N-representability conditions beyond T1 and T2: one C–C π bond and two C–N π bonds of cyanoacetylene with its C1–C2–C3 angle at 145°

Cyanoacetylene (C₃HN, SMILES C#CC#N, with its heavy atoms numbered from the left), with its C1–C2–C3 angle set to 145°. It lies in the xy plane. Bond lengths in Å: C1–C2 1.20; C3–N 1.15. We keep 6 electrons in 6 localized RHF/6-31G orbitals, and freeze the other 20. Filled in the mean field: 1 = πz(C3–N), 2 = π(C3–N), 3 = π(C1–C2). Empty: 4 = π*(C1–C2), 5 = πz*(C3–N), 6 = π*(C3–N).

H = Σ h_pq E_pq + ½ Σ (pq|rs)(E_pq E_rs − δ_qr E_ps), where E_pq = a_p†a_q + b_p†b_q, and a and b annihilate up and down electrons. Our bounds are for this finite model, defined by these rounded integrals, with h_pq = h_qp, (pq|rs) = (qp|rs) = (rs|pq) and all others zero. Repulsion integrals under 4 were replaced by their mean field. All energies are in millihartree.
h11 = −2397, h22 = −2393, h33 = −1829, h44 = −1426, h55 = −2029, h66 = −2015, h23 = −92, h24 = −64, h26 = −8, h34 = 178, h36 = −101, h46 = 71
(11|11) = 515, (11|22) = 476, (11|33) = 222, (11|44) = 213, (11|55) = 524, (11|66) = 484, (22|22) = 520, (22|33) = 222, (22|44) = 213, (22|55) = 488, (22|66) = 524, (33|33) = 473, (33|44) = 480, (33|55) = 238, (33|66) = 248, (44|44) = 518, (44|55) = 229, (44|66) = 237, (55|55) = 556, (55|66) = 511, (66|66) = 553
(12|12) = 21, (15|15) = 157, (16|16) = 15, (23|23) = 7, (24|24) = 9, (25|25) = 16, (26|26) = 156, (34|34) = 142, (36|36) = 18, (46|46) = 9, (56|56) = 22
(11|15) = −27, (11|23) = 10, (11|24) = 31, (11|26) = −25, (11|34) = −39, (11|36) = 39, (11|46) = −5, (22|15) = −31, (22|23) = 9, (22|24) = 37, (22|26) = −35, (22|34) = −38, (22|36) = 45, (22|46) = −8, (33|15) = 45, (33|24) = −26, (33|26) = 48, (33|34) = −25, (33|36) = −44, (33|46) = 24, (44|15) = 42, (44|23) = −4, (44|24) = −31, (44|26) = 44, (44|34) = 11, (44|36) = −47, (44|46) = 20, (55|15) = −24, (55|23) = 11, (55|24) = 31, (55|26) = −22, (55|34) = −44, (55|36) = 40, (55|46) = −4, (66|15) = −15, (66|23) = 14, (66|24) = 34, (66|26) = −15, (66|34) = −48, (66|36) = 46, (66|46) = −4
(12|56) = 19, (15|23) = 19, (15|24) = −12, (15|26) = 126, (15|34) = −11, (15|46) = 17, (16|25) = 15, (23|26) = 24, (23|34) = −17, (23|36) = 4, (23|46) = 4, (24|26) = −14, (24|34) = −9, (24|36) = 9, (26|34) = −11, (26|46) = 20, (34|36) = 4, (34|46) = −26, (36|46) = −7

We want a narrow window on the energy E of the lowest singlet. What should we reach for if even the three-index conditions T1 and T2 aren't enough? The variational 2-RDM (two-electron reduced density matrix) lower bound, or bootstrap, is a semidefinite program. Its unknowns are the one- and two-body moments (expectation values), and it minimizes ⟨H⟩ under conditions that the true state meets. The moments that it finds, the minimizer, need not be those of any state. They can be taken real, and averaged over spin rotations and the changes of orbitals' signs that leave H unchanged. We start with the sum rules ⟨N⟩ = 6, ⟨E_pq N⟩ = 6⟨E_pq⟩ and ⟨S²⟩ = 0, and with ⟨O†O⟩ ≥ 0 for every O that removes two electrons (the P condition), adds two (Q) or moves one (G). Once we have added the three-index conditions, we set a target for the gap. At each step we try several further conditions, and keep the cheapest that meets the target, or else the cheapest that gains at least nine tenths as much as the best.

For orbital 1, say, α1 = a1†a1, β1 = b1†b1, α1′ = 1 − α1, n1 = E11, m1 = 2 − n1, S1 is its spin, and d1 projects on double occupation. A configuration lists the number of electrons in each orbital. The upper bound comes from a trial state, here the lowest singlet eigenvector, at −8213.982. Its main configurations, with their weights rounded down, are 222000 90.4%, 220200 3.1%, 112011 2.1%, 202002 1.6%, 022020 1.5%, 002022 0.15%. Numbers are computed in floating point unless they are called proved. Proved bounds are rounded outwards. Unproved energies and gains can be off by 1 in their last digit, as we round them so that they add up. Working uses the printed numbers, an expectation value given without working uses the unrounded moments, and a 0 may be a small number rounded.

P, Q and G give −8218.596, which leaves a gap of 4.614. We show a few of the moments, rounded, in units of 10⁻⁴. We mostly pick ones that differ a lot from the trial state's, or that a test below depends on.
moment | meaning | trial state | minimizer
m2m3 | holes in π(C3–N) times holes in π(C1–C2) | 71 | 329
m2n4 | holes in π(C3–N) times electrons in π*(C1–C2) | 119 | 371
m3n6 | holes in π(C1–C2) times electrons in π*(C3–N) | 70 | 329
n4n6 | electrons in π*(C1–C2) times electrons in π*(C3–N) | 74 | 315
E62² | a pair from π(C3–N) to π*(C3–N) | −2664 | −2817
E32E64 | electrons from π(C3–N) to π(C1–C2) and from π*(C1–C2) to π*(C3–N) | −182 | −336
E51E62 | electrons from πz(C3–N) to πz*(C3–N) and from π(C3–N) to π*(C3–N) | −2842 | −3085
Against the trial state, the minimizer changes the terms of H that move no electrons by +7.58. Among the others, it saves most on moving two electrons from πz(C3–N) and π(C3–N) to πz*(C3–N) and π*(C3–N) (−5.96), then a pair from π(C3–N) to π*(C3–N) (−2.38), then a pair from πz(C3–N) to πz*(C3–N) (−2.23).
With K = n4 + n5 + n6 electrons excited, ⟨K(K − 1)⟩/⟨K⟩ would be 1 for double excitations alone. It is 1.15 in the trial state and 1.44 in the minimizer, whose excitations come in larger bunches.

Erdahl's T1 condition is ⟨O†O + OO†⟩ ≥ 0 for any sum O of products of three annihilators. The three-body terms cancel. T2 is like T1, but for products of a creator followed by two annihilators. The negative eigenvalues of the whole T1 matrix, over spin orbitals, add up to −1262 in those units, with most weight on products of the orbitals 346 (10%), 126 (7%), 234 (6%) and 345 (6%). Those of T2 add up to −6167, led by 2†34 (3%), 6†26 (3%), 3†34 (3%) and 6†34 (3%).

To find the numbered tests, we scan thousands of simple inequalities at the minimizer, and pick a few that it breaks, favouring short ones with a large estimated gain.

(1) This tests the amplitude for moving two electrons from π(C3–N) and π*(C1–C2) to π(C1–C2) and π*(C3–N) with the T1 operators u = a3a4b6, v = a2a4b4 and w = a2a6b6, writing (u,v) for ⟨u†v + vu†⟩.
(u,u) = ⟨α3α4β6 + α3′α4′β6′⟩ = ⟨½ m3 − ¼ m3n4 − ¼ m3n6 + ¼ n4n6 + ⅓ S3·S4 − ⅓ S3·S6 − ⅓ S4·S6⟩ = ½(732) − ¼(1434) − ¼(329) + ¼(315) + ⅓(−2) − ⅓(−22) − ⅓(−2) ≈ 11.3
(v,v) = ⟨α2α4β4 + α2′α4′β4′⟩ = ⟨½ m2 + d4 − ½ m2n4⟩ = ½(749) + 362 − ½(371) = 551
(w,w) = ⟨α2α6β6 + α2′α6′β6′⟩ = ⟨½ m2 + d6 − ½ m2n6⟩ = ½(749) + 234 − ½(1178) = 19.5
(u,v) = ⟨a3†b6†b4a2⟩ = ⟨⅓ E32E64 + ⅙ E62E34⟩ = ⅓(−336) + ⅙(−142) ≈ −136
(u,w) = ⟨a2†a6†a4a3⟩ = ⟨⅙ E23E64 − ⅙ E63E24⟩ = ⅙(−30) − ⅙(41) ≈ −11.8
(v,w) = ⟨a6†b6†b4a4⟩ = ⟨½ E64²⟩ = ½(202) = 101
For O = 3u + v − w, (O,O) = 9(11.3) + 551 + 19.5 + 6(−136) − 6(−11.8) − 2(101) = −275, which is impossible. The trial state gives 353.

T2′ extends T2 by letting each of its two squares add its own single annihilators, on any of the same orbitals, to O.
Adding all of T1, which costs 2695, leaves 2.223. Adding all of T2′ as well, which costs 30201, leaves 0.789.

Step 1. Together they give −8214.771, which leaves a gap of 0.789. We set a target of 0.03.
moment | meaning | trial state | minimizer
m1 | holes in πz(C3–N) | 600 | 621
n5 | electrons in πz*(C3–N) | 601 | 621
m1n5 | holes in πz(C3–N) times electrons in πz*(C3–N) | 960 | 997
E51² | a pair from πz(C3–N) to πz*(C3–N) | −2607 | −2641
E51E62 | electrons from πz(C3–N) to πz*(C3–N) and from π(C3–N) to π*(C3–N) | −2842 | −2915
Against the trial state, the minimizer changes the terms of H that move no electrons by +1.59. Among the others, it saves most on moving two electrons from πz(C3–N) and π(C3–N) to πz*(C3–N) and π*(C3–N) (−1.72), then a pair from πz(C3–N) to πz*(C3–N) (−0.53).

We can ask that a few orbitals have a positive reduced density matrix, with only the electron numbers and spins that the other orbitals can complete. Its higher moments are new unknowns, shared with any other condition on those orbitals. Three-positivity is ⟨O†O⟩ ≥ 0 for every O with terms of degree one and three, with the three-body moments as new unknowns.
A condition's cost is its number of Lagrange multipliers: one for an equation or inequality, and r(r + 1)/2 for each spin block with r rows, which makes 2034 for P, Q and G. Its least eigenvalue is that of its matrix at the current minimizer, in the moments' units, with a row for each distinct product of operators. Its gain is the rise in the bound when we add it and solve again. A density matrix has a row for each allowed state. Higher moments are chosen to make the least eigenvalue as large as possible, even where kept conditions share them.
To search for good orbitals for a type and size of condition, we find its least eigenvalue on up to 20 sets, and try those where it is lowest.
condition | cost | least eigenvalue | gain
density matrix of {1,2,5} | 105 | 0 | 0.001
density matrix of {1,2,5,6} | 860 | −0.17 | 0.058
density matrix of {1,4,5,6} | 860 | 0 | 0.001
density matrix of {2,3,4,6} | 860 | −0.01 | 0.007
density matrices of all triples | 2100 | −0.01 | 0.001
three-positivity on {1,2,5,6} | 5732 | −4.1 | 0.041
three-positivity on {1,2,3,5,6} | 21330 | −5.1 | 0.096
three-positivity on {1,2,4,5,6} | 21330 | −8.5 | 0.332
We keep three-positivity on {1,2,4,5,6}, and the gap falls to 0.457.

Step 2.
moment | meaning | trial state | minimizer
m1m2 | holes in πz(C3–N) times holes in π(C3–N) | 298 | 316
m2n5 | holes in π(C3–N) times electrons in πz*(C3–N) | 312 | 330
n5n6 | electrons in πz*(C3–N) times electrons in π*(C3–N) | 289 | 308
E51E43 | electrons from πz(C3–N) to πz*(C3–N) and from π(C1–C2) to π*(C1–C2) | 184 | 335
E51E62 | electrons from πz(C3–N) to πz*(C3–N) and from π(C3–N) to π*(C3–N) | −2842 | −2861

The Brillouin conditions are ⟨[H, E_pq]⟩ = 0, which holds in any eigenstate.
condition | cost | least eigenvalue | gain
Brillouin conditions | 15 | – | 0.019
density matrix of {1,2,5} | 105 | 0 | 0.000
density matrix of {1,2,3,5} | 860 | 0 | 0.001
density matrix of {1,2,5,6} | 860 | 0 | 0.002
density matrix of {2,3,4,6} | 860 | −0.01 | 0.080
three-positivity on {2,3,4,6} | 5732 | −0.27 | 0.043
three-positivity on {1,2,3,4,6} | 21330 | −0.29 | 0.083
three-positivity on {1,2,3,5,6} | 21330 | 0.01 | 0.050
three-positivity on {2,3,4,5,6} | 21330 | −0.29 | 0.082
The last addition has cut the gain of the density matrix of {1,2,5,6} from 0.058 to 0.002. We keep the density matrix of {2,3,4,6}, and the gap falls to 0.377.

In one more step we solve with 7 conditions, but the one that we would keep narrows the gap by only 6%. We stop without it.

These two additions cost 22190, and fall short of the target. Leaving out each addition in turn would lose 0.405 and 0.080. With our additions but without T2′, the gap would be 0.774.

For the conditions that we kept, the Lagrange multipliers write H as a constant plus terms with nonnegative expectation values (a sum-of-squares certificate, too long to print). Rounding them and the trial state, checking in exact arithmetic and rounding the result outwards proves −8214.359 ≤ E ≤ −8213.981.
Evaluating the certificate in the trial state shows where the remaining gap is, rounded so as to add up: 0.020 in G, 0.167 in all of T2′, 0.169 in three-positivity on {1,2,4,5,6} and 0.021 in the density matrix of {2,3,4,6}. The other conditions have under 0.001 each.